³⁷Ar in the d5/2–s1/2–d3/2 shell model with a surface delta force, spin 3/2

³⁷Ar is modelled as ten protons and eleven neutrons outside an inert ¹⁶O core, in the finite basis of the orbits 0d5/2, 1s1/2 and 0d3/2 at ε = 0, 0.9 and 5.1 MeV. They interact only through the surface delta force −4πA δ(Ω₁₂), with all radial integrals set to 1 and A = 1.2 MeV for pairs of isospin 0 and 1 MeV for isospin 1. Bound E, the lowest of the 30 levels with spin I = 3/2.

Bounds are rounded outwards (lower ones down, upper ones up). Gaps come from the printed numbers.

Diagonal elements of the interaction V, in MeV:
d5/2–d5/2, J = 0…5: −3.00, −1.95, −0.69, −1.10, −0.29, −1.71
d5/2–s1/2, J = 2, 3: −0.96, −2.40 (T = 0) and −1.20, 0 (T = 1)
d5/2–d3/2, J = 1…4: −4.32, −1.71, −0.89, −1.71 (T = 0) and 0, −0.34, 0, −1.14 (T = 1)
s1/2–s1/2, J = 0, 1: −1.00, −1.20
s1/2–d3/2, J = 1, 2: −2.40, −1.44 (T = 0) and 0, −0.80 (T = 1)
d3/2–d3/2, J = 0…3: −2.00, −1.44, −0.40, −1.44
Between J = 0 pairs in d5/2, s1/2, d3/2, V ≈ [−3.00, −1.73, −2.45; −1.73, −1.00, −1.41; −2.45, −1.41, −2.00].

Average over all determinants of protons (d5/2)⁶ (s1/2)² (d3/2)², neutrons (d5/2)⁶ (s1/2)² (d3/2)³. Pair counts times means of the unrounded V, isospin 0 then 1, are 21·(−1.543) + 45·(−0.600) for d5/2–d5/2, 12·(−1.800) + 36·(−0.500) for d5/2–s1/2, 15·(−1.800) + 45·(−0.500) for d5/2–d3/2, 3·(−1.200) + 3·(−1.000) for s1/2–s1/2, 5·(−1.800) + 15·(−0.500) for s1/2–d3/2 and 3.75·(−1.440) + 6.25·(−0.667) for d3/2–d3/2. With Σε = 29.1, this centroid, taken without regard to spin, is −152.07.

H is the sum over 210 pairs of V + (ε₁ + ε₂)/20, whose lowest eigenvalues, with their (J, T), are at least −7.018 (1, 0), −5.824 (0, 1), −4.048 (3, 0), −3.896 (2, 0) and −3.795 (1, 0). So E ≥ 210·(−7.018) ≥ −1473.78. By Sasaki's bound one pair state holds at most (21 − 1)/2 = 10 pairs, so filling the multiplets gives E ≥ 30·(−7.018) + 30·(−5.824) + 70·(−4.048) + 50·(−3.896) + 30·(−3.795) ≥ −977.27.

Minimizing ⟨H⟩ over two-body density matrices that obey necessary conditions gives a lower bound. Coupled to good angular momentum, the matrix has 63 entries, with ⟨I²⟩ = 15/4 (which fixes the spin only on average) and ⟨T²⟩ ≥ 3/4. D, Q and G require ⟨O†O⟩ ≥ 0 for O = aa, a†a† and a†a, and T1 and T2 require ⟨O†O + OO†⟩ ≥ 0 for a†a†a† and a†a†a, in blocks labelled by the rank and isospin of O. Where a row's optimum clearly violates a block not yet imposed, one is named.
conditions | blocks, largest size | E ≥ | gap | violated eigenvalue | time
D | 10, 5 | −811.50 | 15906% | G(1, 0): −24 | 40 ms
DQ | 20, 5 | −157.52 | 32% | G(2, 0): −0.031 | 60 ms
DG | 22, 8 | −164.73 | 207% | Q(2, 0): −0.15 | 0.1 s
DQG | 32, 8 | −156.95 | 18% | T2(3/2, 1/2): −0.021 | 80 ms
+T1 | 45, 22 | −156.95 | 18% | T2(3/2, 1/2): −0.021 | 0.2 s
+T2 | 60, 66 | −156.79 | 15% | – | 1 s
From above, diagonalization (109 states, 80 ms) gives −156.19. So −156.79 ≤ E ≤ −156.19 MeV, with the lower bound from the +T2 row, whose own certificate isn't printed. Gaps to that upper bound are shares of 4.12 MeV, the trial state's gain below the centroid.

In the trial state, the DQG certificate's squares make up its gap of 0.76 MeV (G 69%, Q 31%). Of its 12 G blocks, these matter most. Listed, from unrounded values, are the lowest eigenvalue at the DQ optimum, the MeV lost if the block is dropped, its squares' value in the trial state, and the main transitions in its leading square.
block | eigenvalue | loss | value | transitions
(2, 0) | −0.03 | 0.11 | 0.26 | 43% s1/2→d5/2, 27% d3/2→s1/2, 21% d5/2→s1/2
(3, 0) | −0.02 | 0.041 | 0.17 | 48% d5/2→d5/2, 46% d3/2→d5/2
(1, 0) | −0.02 | 0.035 | 0.09 | 62% d5/2→d5/2, 16% d3/2→d5/2, 13% d3/2→s1/2

The orbits' occupations (uncertified), and the number of pairs in the fullest J = 0 isotriplet:
optimum | d5/2 | s1/2 | d3/2 | pairs
DQ | 11.70 | 3.82 | 5.48 | 3.51
DQG | 11.62 | 3.80 | 5.58 | 3.24
+T1 | 11.62 | 3.80 | 5.58 | 3.24
+T2 | 11.63 | 3.79 | 5.58 | 3.20
diagonalization | 11.68 | 3.78 | 5.54 | 3.05

The lowest level of each of these spins, with the same H, has these two lower bounds and upper bound:
I | DQG | +T2 | E ≤
1/2 | −157.50 | −157.31 | −155.27
3/2 | −156.95 | −156.79 | −156.19
5/2 | −155.81 | −155.59 | −154.05
7/2 | −153.96 | −153.70 | −152.67
9/2 | −151.41 | −151.24 | −148.64
11/2 | −148.20 | −148.20 | −148.18
13/2 | −143.31 | −143.30 | −143.29
These figures can't order I = 1/2 against I = 3/2. Above the I = 3/2 level, I = 5/2 lies at 0.60 to 2.74, I = 7/2 lies at 2.49 to 4.12 and I = 9/2 lies at 4.95 to 8.15 MeV, and I = 11/2 and 13/2 lie above it too.